An expectation value from energy bounds for a quadratic-plus-cubic potential in three dimensions

(a) A particle in three dimensions has H = −∇² + V with V = 9r³ − r²/2 (ħ²/2m = 1). E₀ is its lowest energy with angular momentum ℓ = 1. Enclose ⟨r²⟩₀, the average in the eigenstate of energy E₀.
(b) As in (a), with V = 9r³ − 2r².
(c) As in (a), with V = 9r³ − 4r².

Bounds are rounded outwards (lower ones down, upper ones up). Gaps and percentages come from the rounded numbers as printed.

(a) Writing ψ = rYf(r), with Y a spherical harmonic, makes f a radial function in 5 dimensions, with ∇²f = f″ + 4f′/r and weight r⁴.

If H + λO ≥ e, then E₀ + λ⟨O⟩₀ ≥ e. With an upper bound on E₀, each sign of λ bounds ⟨O⟩₀ from one side. Here O = r². The state f = e^(−a²r²/2) has ⟨rⁿ⁺²⟩/⟨rⁿ⟩ = (n + 5)/(2a²) and ⟨r⟩ = 8/(3√π·a), and kinetic energy 5a²/2. So ⟨H⟩ = 5a²/2 + 72/(√π·a³) − 5/(4a²), which has a minimum near a = 1.88, and a = 15/8 gives E₀ ≤ 1125/128 + 4096/(375√π) − 16/45 < 14.596. That decimal is used below.

For real W(r), integrating ‖f′ + Wf‖² by parts gives H = A†A + U, with A = d/dr + W and U = V + div W − W², where div W = W′ + 4W/r (it is enough to treat f that vanish near r = 0). As A†A ≥ 0, H ≥ inf U, and a number lies under U if the difference can be written with no negative term.

With λ = 5, V becomes 9r³ + 9r²/2. For W = 29r/6 − 1 + 1/(4r),
  div W = 145/6 − 4/r + 3/(4r²) and W² = 841r²/36 − 29r/3 + 41/12 − 1/(2r) + 1/(16r²)
  U = 9r³ − 679r²/36 + 29r/3 + 83/4 − 7/(2r) + 11/(16r²)
  r²(U − 283/16) = 9r⁵ − 679r⁴/36 + 29r³/3 + 49r²/16 − 7r/2 + 11/16 = (r − 9/10)²[(r − 2/5)²(9r + 637/180) + (r − 23/45)² + 739/137700] + (7/170)(r − 14/25)² ≥ 0
so H + 5O ≥ 283/16 > 17.687. Hence ⟨O⟩₀ ≥ (283/16 − 14.596)/5 = 6183/10000 > 0.618.

With λ = −5, V becomes 9r³ − 11r²/2. For W = 25r/6 − 23/12 + 7/(12r),
  div W = 125/6 − 23/(3r) + 7/(4r²) and W² = 625r²/36 − 575r/36 + 1229/144 − 161/(72r) + 49/(144r²)
  U = 9r³ − 823r²/36 + 575r/36 + 1771/144 − 391/(72r) + 203/(144r²)
  r²(U − 207/20) = 9r⁵ − 823r⁴/36 + 575r³/36 + 1403r²/720 − 391r/72 + 203/144 = (r − 1/2)²[(r − 1)²(9r + 77/36) + 2(r − 175/144)² + 56/891] + (841/7040)(r − 175/174)² ≥ 0
so H − 5O ≥ 207/20 = 10.35. Hence ⟨O⟩₀ ≤ (207/20 − 14.596)/(−5) = 2123/2500 < 0.850.

So 0.618 ≤ ⟨r²⟩₀ ≤ 0.850, a gap of 54% of the observable's standard deviation (0.426). Numerically (uncertified) ⟨r²⟩₀ ≈ 0.7124. On the same scale the lower bound misses it by 22%, and the upper by 32%.

(b) The state f = e^(−a²r²/2) has ⟨rⁿ⁺²⟩/⟨rⁿ⟩ = (n + 5)/(2a²) and ⟨r⟩ = 8/(3√π·a), and kinetic energy 5a²/2. So ⟨H⟩ = 5a²/2 + 72/(√π·a³) − 5/a², which has a minimum near a = 1.83, and a = 9/5 gives E₀ ≤ 81/10 + 1000/(81√π) − 125/81 < 13.523. That decimal is used below.

With λ = 5, V becomes 9r³ + 3r². For W = 24r/5 − 29/25 + 3/(10r),
  div W = 24 − 116/(25r) + 9/(10r²) and W² = 576r²/25 − 1392r/125 + 2641/625 − 87/(125r) + 9/(100r²)
  U = 9r³ − 501r²/25 + 1392r/125 + 12359/625 − 493/(125r) + 81/(100r²)
  r²(U − 167/10) = 9r⁵ − 501r⁴/25 + 1392r³/125 + 3843r²/1250 − 493r/125 + 81/100 = (r − 5/12)²[9r(r − 1)² + (273/50)(r − 19753/21840)² + 1821/46592] + (1/64)(r − 4/3)² + 1259r/288000 + 19/691200 ≥ 0
so H + 5O ≥ 167/10 = 16.7. Hence ⟨O⟩₀ ≥ (167/10 − 13.523)/5 = 3177/5000 > 0.635.

With λ = −5, V becomes 9r³ − 7r². For W = 4r − 2 + 3/(5r),
  div W = 20 − 8/r + 9/(5r²) and W² = 16r² − 16r + 44/5 − 12/(5r) + 9/(25r²)
  U = 9r³ − 23r² + 16r + 56/5 − 28/(5r) + 36/(25r²)
  r²(U − 9) = 9r⁵ − 23r⁴ + 16r³ + 11r²/5 − 28r/5 + 36/25 = (r − 1/2)²[9r(r − 1)² + 4(r − 37/32)² + 1577/34560] + (49/864)(r − 89/70)² ≥ 0
so H − 5O ≥ 9. Hence ⟨O⟩₀ ≤ (9 − 13.523)/(−5) = 4523/5000 < 0.905.

So 0.635 ≤ ⟨r²⟩₀ ≤ 0.905, a gap of 61% of the observable's standard deviation (0.446). Numerically (uncertified) ⟨r²⟩₀ ≈ 0.7496. On the same scale the lower bound misses it by 26%, and the upper by 35%.

(c) The state f = e^(−a²r²/2) has ⟨rⁿ⁺²⟩/⟨rⁿ⟩ = (n + 5)/(2a²) and ⟨r⟩ = 8/(3√π·a), and kinetic energy 5a²/2. So ⟨H⟩ = 5a²/2 + 72/(√π·a³) − 10/a², which has a minimum near a = 1.77, and a = 7/4 gives E₀ ≤ 245/32 + 4608/(343√π) − 160/49 < 11.971. That decimal is used below.

With λ = 4, V becomes 9r³. For W = 7r/2,
  div W = 35/2 and W² = 49r²/4
  U = 9r³ − 49r²/4 + 35/2
  U − 113/8 = 9r³ − 49r²/4 + 27/8 = (r − 9/10)²(9r + 67/20) + (3/5)(r − 21/20)² ≥ 0
so H + 4O ≥ 113/8 = 14.125. Hence ⟨O⟩₀ ≥ (113/8 − 11.971)/4 = 1077/2000 > 0.538.

With λ = −4, V becomes 9r³ − 8r². For W = 17r/4 − 5/2 + 3/(4r),
  div W = 85/4 − 10/r + 9/(4r²) and W² = 289r²/16 − 85r/4 + 101/8 − 15/(4r) + 9/(16r²)
  U = 9r³ − 417r²/16 + 85r/4 + 69/8 − 25/(4r) + 27/(16r²)
  r²(U − 259/32) = 9r⁵ − 417r⁴/16 + 85r³/4 + 17r²/32 − 25r/4 + 27/16 = (r − 1/2)²[9r(r − 6/5)² + (363/80)(r − 4409/3630)² + 3667/90750] + 1/256 ≥ 0
so H − 4O ≥ 259/32 > 8.093. Hence ⟨O⟩₀ ≤ (259/32 − 11.971)/(−4) = 15509/16000 < 0.970.

So 0.538 ≤ ⟨r²⟩₀ ≤ 0.970, a gap of 91% of the observable's standard deviation (0.475). Numerically (uncertified) ⟨r²⟩₀ ≈ 0.8076. On the same scale the lower bound misses it by 57%, and the upper by 34%.